Is there a bond in the 7iσ state of NeH¹⁰⁺?

An electron in ℝ³ has H = −½Δ − 10/r_A − 1/r_B in atomic units, with A and B fixed R apart. In ξ = (r_A+r_B)/R and η = (r_B−r_A)/R, the level that becomes 7i in the united atom, 7iσ, has axial angular momentum m = 0, no node in ξ and 6 nodes in η. With its energy E(R), does W = E + 10/R have a well, or dip under its limit at infinite R?

Bounds are rounded outwards (lower ones down, upper ones up), with the well's depth rounded down and distances after "good to" up. The percentage comes from the printed numbers.

The levels 1sσ, 2pσ, … differ only in η nodes and never cross. At large R the first 6 go to A's n = 1 to 6, so 7iσ ends at −50/49 on A, with n = 7 and parabolic numbers n₁ = 0, n₂ = 6. There W ≈ −50/49 + 9/R − 63/(10R²) − 1029/(25R³) (uncertified), which repels at long range through the charges 1 and 9 of the fragments.

With E = −2p²/R², 2r_Ar_B(H−E) is the sum of X = −∂(ξ²−1)∂ + p²(ξ²−1) − 11Rξ on ξ > 1 and Y = −∂(1−η²)∂ + p²(1−η²) − 9Rη on |η| < 1. X's lowest eigenvalue α and Y's seventh β grow with p and cancel at the level, so 7iσ lies above a trial energy exactly when α + β > 0 there. On Laguerre and Legendre series, X and Y are diagonal plus a sum of squares. Dropping the squares beyond a cut gives exact floors under α and β, and zeroing the coefficients beyond it gives ceilings.
An uncertified scan of the curve suggests three distances, and their energies the trial value W = −0.51, where p² = 5R + 0.255R²:
R = 10, p² ≈ 75.500: α ≥ −99.1 and β ≥ 99.3, so α + β ≥ 0.2.
R = 12, p² ≈ 96.720: α ≤ −119.14 and β ≤ 119.06, so α + β ≤ −0.08.
R = 14, p² ≈ 119.98: α ≥ −139.22 and β ≥ 139.26, so α + β ≥ 0.04.
So W is under −0.51 at 12 but above it at 10 and 14, and has a minimum between. Shorter cuts at N Laguerre and L Legendre terms show how many that takes:
N | L | W(10) ≥ | W(12) ≤ | W(14) ≥ | well? | time
2 | 12 | −1.2140 | −0.4625 | −3.9354 | undecided | 10 ms
2 | 14 | −0.5772 | −0.5082 | −1.4187 | undecided | 10 ms
2 | 16 | −0.5634 | −0.5110 | −0.5629 | undecided | 10 ms
3 | 16 | −0.5017 | −0.5129 | −0.5111 | yes | 10 ms
3 | 18 | −0.4979 | −0.5133 | −0.5090 | yes | 10 ms
4 | 20 | −0.4972 | −0.5134 | −0.5082 | yes | 10 ms

Closer triples narrow it. W(11.4) is at least 0.00022 under W(11.2) and 4.7×10⁻⁵ under W(11.6). W(11.46) is at least 8.3×10⁻⁷ under W(11.44) and 1.5×10⁻⁶ under W(11.48). W(11.456) is at least 2.2×10⁻⁸ under W(11.454) and 2.2×10⁻⁹ under W(11.458). So a minimum lies within 0.002 of 11.456, where W ≤ −0.51412.

Here are more enclosures along 7iσ. The kinetic energy T, and W's slope, which the virial theorem gives as −(W+T)/R from unrounded values, are uncertified.
R | E | W + 50/49 | T | slope
6.9 | [−1.539, −1.538] | [0.930, 0.932] | 1.83 | −0.25
9.2 | [−1.5373, −1.5372] | [0.5700, 0.5702] | 1.21 | −0.083
11.4 | [−1.3914, −1.3913] | [0.5062, 0.5064] | 0.518 | −0.00036
14 | [−1.2224, −1.2223] | [0.5122, 0.5124] | 0.475 | 0.0024
15.7 | [−1.1424, −1.1423] | [0.5149, 0.5151] | 0.506 | −5×10⁻⁵
18 | [−1.1072, −1.1071] | [0.4687, 0.4689] | 0.968 | −0.023
29 | [−1.065, −1.064] | [0.300, 0.302] | 1.01 | −0.0099

To cover the gaps between these points, note that the product RE falls as R grows, with slope −T. So a floor under E at R keeps W ≥ −0.522 inwards as far as (RE + 10)/(−0.522):
E(15.7) ≥ −1.143 gives RW ≥ −7.9451, good to 15.23.
E(15.23) ≥ −1.163 gives RW ≥ −7.71249, good to 14.78.
E(14.78) ≥ −1.184 gives RW ≥ −7.49952, good to 14.37.
E(14.37) ≥ −1.204 gives RW ≥ −7.30148, good to 13.99.
E(13.99) ≥ −1.223 gives RW ≥ −7.10977, good to 13.63.
E(13.63) ≥ −1.243 gives RW ≥ −6.94209, good to 13.3.
E(13.3) ≥ −1.262 gives RW ≥ −6.7846, good to 13.
E(13) ≥ −1.28 gives RW ≥ −6.64, good to 12.73.
E(12.73) ≥ −1.298 gives RW ≥ −6.52354, good to 12.5.
E(12.5) ≥ −1.3122 gives RW ≥ −6.4025, good to 12.27.
In all, 26 steps reach 0, the shortest 0.17 long at R = 11.7. W ≥ −0.5155 takes 71 steps (0.7 s). W ≥ −0.51435 takes 178 steps (1.8 s).

So the least W for R ≤ 15.7 is in [−0.51435, −0.51412], a gap of 2.6% of the depth 0.00871 that comes next. Leaving the well outwards costs at least 0.00871 hartree, as W(15.7) ≥ −0.50541. Its bottom is at least 0.50 above −50/49, so this well is only metastable.